Ground-state bootstrap of a loop of three Josephson junctions

Superconducting islands 1 and 2 and the ground, 0, are joined by the junctions 1–0, 1–2 (area 0.75, flux phase π/2) and 2–0 (area 0.75). A junction of the default area, 1, has capacitance C and Josephson energy 3, in units of e²/2C. H = 4nᵀc⁻¹n + V, where c is the capacitance matrix in units of C, nⱼ = −i ∂/∂φⱼ counts Cooper pairs, with no cut-off, and
  V = −3 cos φ₁ − 2.25 cos φ₂ + 2.25 sin(φ₁ − φ₂).
Bound the ground energy E₀ on both sides.

Bounds, including derived ones, are rounded outwards (lower ones down, upper ones up). Gaps and growth factors come from the printed numbers.

Here c = [1.75, −0.75; −0.75, 1.5], so the charging energy is (96n₁² + 96n₁n₂ + 112n₂²)/33. For an angle θ, write i[H, θ] = 2κm with [θ, m] = i, and V′ = i[m, V]. The stationarity of m sin tθ is the recursion 2κt⟨m cos tθ m⟩ = ⟨V′ sin tθ⟩ − ½κt³⟨cos tθ⟩. For instance, at t = 1:
  θ = φ₁: κ = 32/11, m = n₁ + 0.5n₂, V′ = 3 sin φ₁ + 1.125 sin φ₂ + 1.125 cos(φ₁ − φ₂)
    ⟨m cos θ m⟩ = (264 − 256⟨cos φ₁⟩ + 99⟨sin φ₂⟩ − 264⟨cos 2φ₁⟩ − 99⟨cos(φ₁ + φ₂)⟩ + 99⟨cos(φ₁ − φ₂)⟩ + 99⟨sin(2φ₁ − φ₂)⟩)/1024
  θ = φ₁ − φ₂: κ = 112/33, m = (3n₁ − 4n₂)/7, V′ = (36 sin φ₁ − 36 sin φ₂ + 63 cos(φ₁ − φ₂))/28
    ⟨m cos θ m⟩ = (1188⟨cos φ₁⟩ + 1188⟨cos φ₂⟩ − 3136⟨cos(φ₁ − φ₂)⟩ − 1188⟨cos(2φ₁ − φ₂)⟩ − 1188⟨cos(φ₁ − 2φ₂)⟩ + 2079⟨sin(2φ₁ − 2φ₂)⟩)/12544
  θ = φ₂: κ = 112/33, m = (3n₁ + 7n₂)/7, V′ = (36 sin φ₁ + 63 sin φ₂ − 36 cos(φ₁ − φ₂))/28
    ⟨m cos θ m⟩ = (2079 − 1188⟨sin φ₁⟩ − 3136⟨cos φ₂⟩ − 1188⟨cos(φ₁ + φ₂)⟩ + 1188⟨cos(φ₁ − φ₂)⟩ − 2079⟨cos 2φ₂⟩ + 1188⟨sin(φ₁ − 2φ₂)⟩)/12544

For a real periodic F, H is the local energy ε = (H exp F)/exp F plus a positive form in the operators ∂ⱼ − ∂ⱼF. Take
  F = 0.53 cos φ₁ + 0.35 cos φ₂ − 0.35 sin(φ₁ − φ₂)
  ∂₁F = −0.53 sin φ₁ − 0.35 cos(φ₁ − φ₂)
  ∂₂F = −0.35 sin φ₂ + 0.35 cos(φ₁ − φ₂)
  ε = (−68008 − 120300 cos φ₁ + 19600 sin φ₁ − 87625 cos φ₂ − 22260 sin φ₂ + 33708 cos 2φ₁ + 22260 cos(φ₁ + φ₂) − 22260 cos(φ₁ − φ₂) + 87625 sin(φ₁ − φ₂) + 17150 cos 2φ₂ − 22260 sin(2φ₁ − φ₂) − 19600 sin(φ₁ − 2φ₂) − 17150 cos(2φ₁ − 2φ₂))/82500
A sum of squares proves ε ≥ −3.28, so E₀ ≥ −3.28. With more harmonics,
  F = 0.66 cos φ₁ + 0.38 cos φ₂ + 0.02 sin φ₂ − 0.04 cos 2φ₁ + 0.02 cos(φ₁ − φ₂) − 0.38 sin(φ₁ − φ₂)
  ε = (−93584 − 78860 cos φ₁ + 23040 sin φ₁ − 80809 cos φ₂ − 24496 sin φ₂ + 13872 cos 2φ₁ + 30288 cos(φ₁ + φ₂) + 5232 sin(φ₁ + φ₂) − 24496 cos(φ₁ − φ₂) + 80809 sin(φ₁ − φ₂) + 20160 cos 2φ₂ + 2128 sin 2φ₂ − 12672 cos 3φ₁ − 3648 cos(2φ₁ + φ₂) − 192 sin(2φ₁ + φ₂) + 5232 cos(2φ₁ − φ₂) − 30288 sin(2φ₁ − φ₂) − 23168 sin(φ₁ − 2φ₂) + 768 cos 4φ₁ − 192 cos(3φ₁ − φ₂) + 3648 sin(3φ₁ − φ₂) − 20160 cos(2φ₁ − 2φ₂) − 2128 sin(2φ₁ − 2φ₂))/82500
Now ε ≥ −3.03, so E₀ ≥ −3.03.

At level L, an operator O combines products of up to L of V's exponentials, and of up to L − 1 with one nⱼ. Every state has ⟨O†O⟩ ≥ 0, and the ground state is stationary and has ⟨O†[H, O]⟩ ≥ 0 too. The least and greatest ⟨H⟩ that they allow bound E₀, by exactly checked semidefinite duals. The gap is from the lower bound to the best trial energy, relative to the energy gained from V, −E₀ ≈ 2.48.

L | operators | lower, from ⟨O†O⟩ alone | lower | upper | gap | seconds
1 | 9 | −3.01 | −2.85 | none | 0.15 | 0.07
2 | 33 | −2.522 | −2.4820 | −1.07 | 0.0022 | 1

Trial states give E₀ ≤ −2.13 (a product state) and E₀ ≤ −2.4766 (all |nⱼ| ≤ 15). With constraints left out at level 2:

restriction | lower | distance from the best trial energy grows by
no exponential multiplies an nⱼ | −2.573 | ×18
⟨O†[H, O]⟩ ≥ 0 only at level 1, stationarity kept | −2.518 | ×7.7
no product of two exponentials | −2.556 | ×15
no new operator uses φ₁ | −2.545 | ×13
no new operator uses φ₁ − φ₂ | −2.523 | ×8.6

The constraints bound other means too. The last two columns are uncertified.

mean of | certified at level 2, with ⟨H⟩ ≤ the trial energy | an optimum of ⟨O†O⟩ ≥ 0 at level 1 | product state
cos φ₁ | [0.605, 0.632] | 0.63 | 0.64
sin(φ₁ − φ₂) | [−0.515, −0.486] | −0.53 | −0.28
cos φ₂ | [0.486, 0.515] | 0.53 | 0.52
n₁² | [0.353, 0.390] | 0.28 | 0.30
n₁n₂ | [−0.154, −0.132] | −0.11 | 0 within 10⁻⁴
cos(φ₁ − φ₂) | [0.303, 0.329] | 0.34 | 0.28
n₂² | [0.267, 0.305] | 0.22 | 0.21

With a flux phase of 0 on junction 1–2 instead, level 2 and a trial state put E₀ in [−3.0803, −3.0711], lower by at least 0.589. With a flux phase of π on junction 1–2 instead, level 2 and a trial state put E₀ in [−1.5300, −1.5287], higher by at least 0.946. Second-order perturbation theory gives −3.039, which is provably too low. The harmonic approximation min V + ½Σω, with min V ≈ −6.515 and ω ≈ 4.49, 4.63, gives −1.955, which is provably too high.